Casimir inequalities for a spin-(½, ½, 1) Heisenberg strip with three sites, two pentagons and two hexagons per cell

Each cell n ∈ ℤ has spins aₙ, bₙ and cₙ of lengths ½, ½ and 1 (ħ = 1), and

H = Σₙ [aₙ·cₙ + aₙ·bₙ₊₁ + bₙ·cₙ₊₁ + bₙ·bₙ₊₁ + cₙ·aₙ₊₂].

Bound the ground-state energy per cell, e, in exact rationals by adding angular momenta.

Bounds and percentage ranges are rounded outwards (lower ends down, upper ends up), but a fraction's decimal after ≈ is rounded to the nearest. The gap and percentages come from the printed bounds.

Averaged over n, let x = ⟨aₙ·cₙ⟩, y = ⟨aₙ·bₙ₊₁⟩, z = ⟨bₙ·cₙ₊₁⟩, u = ⟨bₙ·bₙ₊₁⟩ and v = ⟨cₙ·aₙ₊₂⟩, so that e = x + y + z + u + v. A block here is two groups of spins, with one coupling inside each and one between them. The pairs in a group of total length A add up to [A(A + 1) − Σs(s + 1)]/2, and groups of lengths A ≥ B have a scalar product in [−B(A + 1), AB]. A block's lowest level is a linear inequality on the means, and a linear program combines these.

Single bonds give x ≥ −1, y ≥ −3/4, z ≥ −1, u ≥ −3/4 and v ≥ −1, so e ≥ −1 − 3/4 − 1 − 3/4 − 1 = −9/2 = −4.5.

Blocks of three spins:
- a₃·(c₁ + c₃) ≥ −½×(2 + 1), so x + v ≥ −3/2 (the last optimum had −2).
- b₂·(a₁ + c₃) ≥ −½×(3/2 + 1), so y + z ≥ −5/4 (was −7/4).
- b₂·(b₁ + b₃) ≥ −½×(1 + 1), so u ≥ −1/2 (was −3/4).
Then e = (x + v) + (y + z) + u ≥ −3/2 − 5/4 − 1/2 = −13/4 = −3.25. An optimal point is x = −3/4, y = −1/2, z = −3/4, u = −1/2, v = −3/4.

Blocks of four spins:
- b₂·(a₁ + b₁ + c₃) ≥ −½×(2 + 1), so y + z + u ≥ −3/2 (was −7/4).
Then e = (x + v) + (y + z + u) ≥ −3/2 − 3/2 = −3. An optimal point is x = −1, y = −1/4, z = −1, u = −1/4, v = −1/2. Such blocks of five or six gain nothing in x, y, z, u and v alone.

Bring in the uncoupled p = ⟨bₙ·aₙ₊₁⟩ and q = ⟨aₙ·aₙ₊₂⟩, which must cancel in the end:
- a₃·(c₁ + c₃ + b₄) ≥ −½×(5/2 + 1), so x + y + v ≥ −7/4.
- With a₂ + c₂ of length ½ or 3/2, (b₁ + a₄)·(a₂ + c₂) + a₂·c₂ is at least −1 − 1 = −2 or −5/2 + 1/2 = −2, so x + z + v + p + q ≥ −2.
- b₂·(a₁ + b₁ + b₃ + c₃) ≥ −½×(5/2 + 1), so y + z + 2u ≥ −7/4.
- With a₁ + b₂ of length 0 or 1, −2 a₃·(a₁ + b₂) + a₁·b₂ is at least 0 − 3/4 = −3/4 or −1 + 1/4 = −3/4, so y − 2p − 2q ≥ −3/4.
- b₂·(b₁ + b₃ + c₃) ≥ −½×(2 + 1), so z + 2u ≥ −3/2.
Then e = (1/2)(x + y + v) + (1/2)(x + z + v + p + q) + (1/4)(y + z + 2u) + (1/4)(y − 2p − 2q) + (1/4)(z + 2u) ≥ −7/8 − 1 − 7/16 − 3/16 − 3/8 = −23/8 = −2.875. An optimal point is x = −1, y = −1/4, z = −3/4, u = −3/8, v = −1/2, p = 1/6, q = 1/12.

All two-group blocks of up to six among nine consecutive spins (ordered a₁, b₁, c₁, a₂, …), with 24 unknowns, give e ≥ −2.7014 from 24 inequalities, a separate certificate that is not printed. The uncoupled p and q were picked with hindsight, by trying subsets of the means in this program's certificate.

From above, take products of blocks in which two groups at full length are coupled to their least total spin. The projection theorem gives the moments, and a bond between blocks has their product. Periods of 1, 2 and 3 cells were searched.
- Single spins, repeated every two cells: point a₁, b₂, c₂ up and b₁, c₁, a₂ down. Then x = −1/2, y = 1/4, z = −1/2, u = −1/4 and v = −1/2, so e ≤ −3/2 = −1.5.
- Pairs, repeated every two cells: couple c₁ with a₁ to total spin ½, pointing up, so that ⟨a₁·c₁⟩ = −1, ⟨cᶻ₁⟩ = 2/3 and ⟨aᶻ₁⟩ = −1/6; likewise c₂ with a₂, pointing down; point b₁ up and b₂ down. Then x = −1, y = 1/12, z = −1/3, u = −1/4 and v = −1/9, so e ≤ −29/18 ≈ −1.6111.
- Up to five spins, repeated every cell: couple b₁ + a₂ (spin 1) with c₂ to a singlet, so that, for example, ⟨b₁·c₂⟩ = −1. Then x = −1, y = 0, z = −1, u = 0 and v = 0, so e ≤ −2.

Numerically, locally translation-invariant density matrices on 9 spins certify e ≥ −2.589 (0.7 s for the best cluster tried), and a matrix-product state of bond dimension 32 certifies e ≤ −2.367 (5 s). The gap between the rational bounds −2.7014 (from all two-group blocks) and −2 is 0.701, about 30% of |e| ≈ 2.367. By the numerical bounds, the rational lower bound's own error is 16 to 48% of that gap.

The matrix-product state has x = −0.571, y = −0.009, z = −0.792, u = −0.259, v = −0.736, p = 0.157 and q = 0.142 (uncertified). Its excess over −23/8, which includes its own error, is the sum of each inequality's slack times its multiplier:

inequality | slack | multiplier | product
x + y + v ≥ −7/4 | 0.434 | 1/2 | 0.217
x + z + v + p + q ≥ −2 | 0.200 | 1/2 | 0.100
y + z + 2u ≥ −7/4 | 0.431 | 1/4 | 0.108
y − 2p − 2q ≥ −3/4 | 0.143 | 1/4 | 0.036
z + 2u ≥ −3/2 | 0.190 | 1/4 | 0.048

These products, from the rounded means, add up to 0.509.

With coupling J on the v bonds, e = x + y + z + u + Jv. Leaving out the uncoupled pairs, the inequalities above give:

J | optimal x, y, z, u, v | e ≥
0 to 1 | −1, −1/4, −1, −1/4, −1/2 | −5/2 − (1/2)J
1 to 4 | −1/2, −1/4, −1, −1/4, −1 | −2 − J